Sturmian bounds for Be₂H₃¹⁰⁺ as a piece of the simple cubic lattice

Nuclei 1–5, of charges 1, 4, 1, 4, 1, are fixed at (0,0,0), (1,0,0), (1,0,1), (1,1,1) and (2,1,1), in units of 0.5. An electron in ℝ³, at distances r₁, …, r₅ from them, has H = −½Δ − 1/r₁ − 4/r₂ − 1/r₃ − 4/r₄ − 1/r₅ in atomic units. We enclose its ground energy E.

Bounds are rounded outwards (lower ones down, upper ones up), and the ratios Mv/v up for E's lower bound and down for its upper one. Gaps and percentages of −E come from the printed bounds.

The point group C₂ makes the sites within {1,5} and {2,4} equivalent. The table gives the distances Rᵢⱼ, the potential of the other charges Zⱼ, and ⟨H⟩ (rounded up) in each nucleus's own 1s orbital. Distances, overlaps and matrices are shown rounded, but used unrounded.
site | to 1 | to 2 | to 3 | to 4 | to 5 | Σ Zⱼ/Rᵢⱼ | 1s energy
1 | 0 | 0.5 | 0.707 | 0.866 | 1.22 | 14.8 | −8.66
2 | 0.5 | 0 | 0.5 | 0.707 | 0.866 | 10.8 | −18.5
3 | 0.707 | 0.5 | 0 | 0.5 | 0.707 | 18.8 | −9.32
Site 2 gives E ≤ −18.5, and merging all 11 units of charge gives E ≥ −60.5.

In the inner product of −½Δ + k²/2, k/rᵢ = Σₙ Pᵢₙ/n, where Pᵢₙ projects on the n² Sturmians of shell n about site i (hydrogen orbitals, all with exponent k). So H ≥ −k²/2 exactly when K = Σ ZᵢPᵢₙ/n is at most k (Birman–Schwinger). Past shell N, replacing 1/n by 1/(N+1) raises K and gives a lower bound on E, while replacing it by 0 gives an upper bound. As Σₙ Pᵢₙ = 1, either leaves a finite matrix.

For N = 1, K ≤ 5.5 + ½Σ ZᵢPᵢ₁, and that sum's nonzero eigenvalues are those of Mᵢⱼ = S(Rᵢⱼ)Zⱼ, with the overlap S(R) = (1+kR)e^(−kR). For a positive v, the top one lies between the least and greatest (Mv)ᵢ/vᵢ (Collatz–Wielandt). At k = 7.7, S(0.5) = 0.103, S(0.707) = 0.028, S(0.866) = 0.0097 and S(1.22) = 0.00084. Here are M, with its columns summed over equivalent sites, and a v:
M | 1,5 | 2,4 | 3 | v | Mv/v
1 | 1.001 | 0.452 | 0.028 | 1 | 1.481
2 | 0.113 | 4.111 | 0.103 | 1 | 4.328
3 | 0.056 | 0.826 | 1 | 1 | 1.882
So K ≤ 5.5 + 4.328/2 ≤ 7.7, and E ≥ −29.645.
For the upper bound, K ≥ Σ ZᵢPᵢ₁. At k = 4.8, S(0.5) = 0.308, S(0.707) = 0.148, S(0.866) = 0.081 and S(1.22) = 0.019. Here are M, with its columns summed over equivalent sites, and a v:
M | 1,5 | 2,4 | 3 | v | Mv/v
1 | 1.019 | 1.557 | 0.148 | 1 | 5.984
2 | 0.389 | 4.590 | 0.308 | 3 | 4.925
3 | 0.295 | 2.468 | 1 | 2 | 4.848
So K reaches 4.848 ≥ 4.8, and E ≤ −11.52.

More shells, with k tuned, give these bounds in interval arithmetic. Only functions invariant under C₂ are needed, as the ground state is positive.
N | functions | tail 11/(N+1) | lower | upper | gap/(−E) | time
1 | 3 | 11/2 | −28.8 | −12.0 | 82% | 20 ms
2 | 13 | 11/3 | −22.5 | −16.3 | 30% | 10 ms
3 | 36 | 11/4 | −21.1 | −19.1 | 9.8% | 10 ms
4 | 76 | 11/5 | −20.72 | −19.90 | 4.0% | 20 ms
6 | 229 | 11/7 | −20.52 | −20.23 | 1.4% | 60 ms
8 | 512 | 11/9 | −20.47 | −20.32 | 0.74% | 0.2 s
12 | 1628 | 11/13 | −20.432 | −20.382 | 0.25% | 2.6 s
From N = 8 to 12 the gap falls like N^−2.7. The upper bound passes site 2's −18.5 by N = 3. An uncertified Ritz calculation in 287 Gaussians gives −20.412.

A cut only misprices the weight beyond it. Here, uncertified, are the N = 12 trial state's weights ⟨Pᵢₙ⟩ in percent, the Gaussians' ⟨1/rᵢ⟩ = −∂E/∂Zᵢ, and the same derivative of the N = 2 lower bound.
site | n=1 | 2 | 3 | 4 | 5 | n>5 | ⟨1/rᵢ⟩ | at N=2
1 | 5.0 | 24.4 | 36.9 | 17.7 | 5.9 | 10.1 | 1.61 | 2.09
2 | 43.3 | 24.3 | 17.4 | 7.7 | 2.5 | 4.8 | 2.87 | 3.74
3 | 19.5 | 45.7 | 23.2 | 3.8 | 3.0 | 4.8 | 2.32 | 2.50
So ⟨−½Δ⟩ ≈ −20.41 + 2×1.61 + 8×2.87 + 2.32 ≈ 8.1. Cutting only some sites from 8 shells to 2 drops the lower bound from −20.47 to −21.45 for {2,4} (4.8% of −E), −20.91 for {1,5} (2.2%) and −20.56 for {3} (0.44%).

Changing the charge of {2,4}, at N = 8:
charge | E
1 | [−6.0762, −6.0708]
2 | [−10.214, −10.196]
3 | [−15.016, −14.962]
4 | [−20.47, −20.32]
5 | [−26.61, −26.30]
6 | [−33.56, −32.95]
E is concave in it, with slope −2⟨1/r₂⟩. So the chords from 4 to 3 and 5 prove 2.6 ≤ ⟨1/r₂⟩ ≤ 3.15.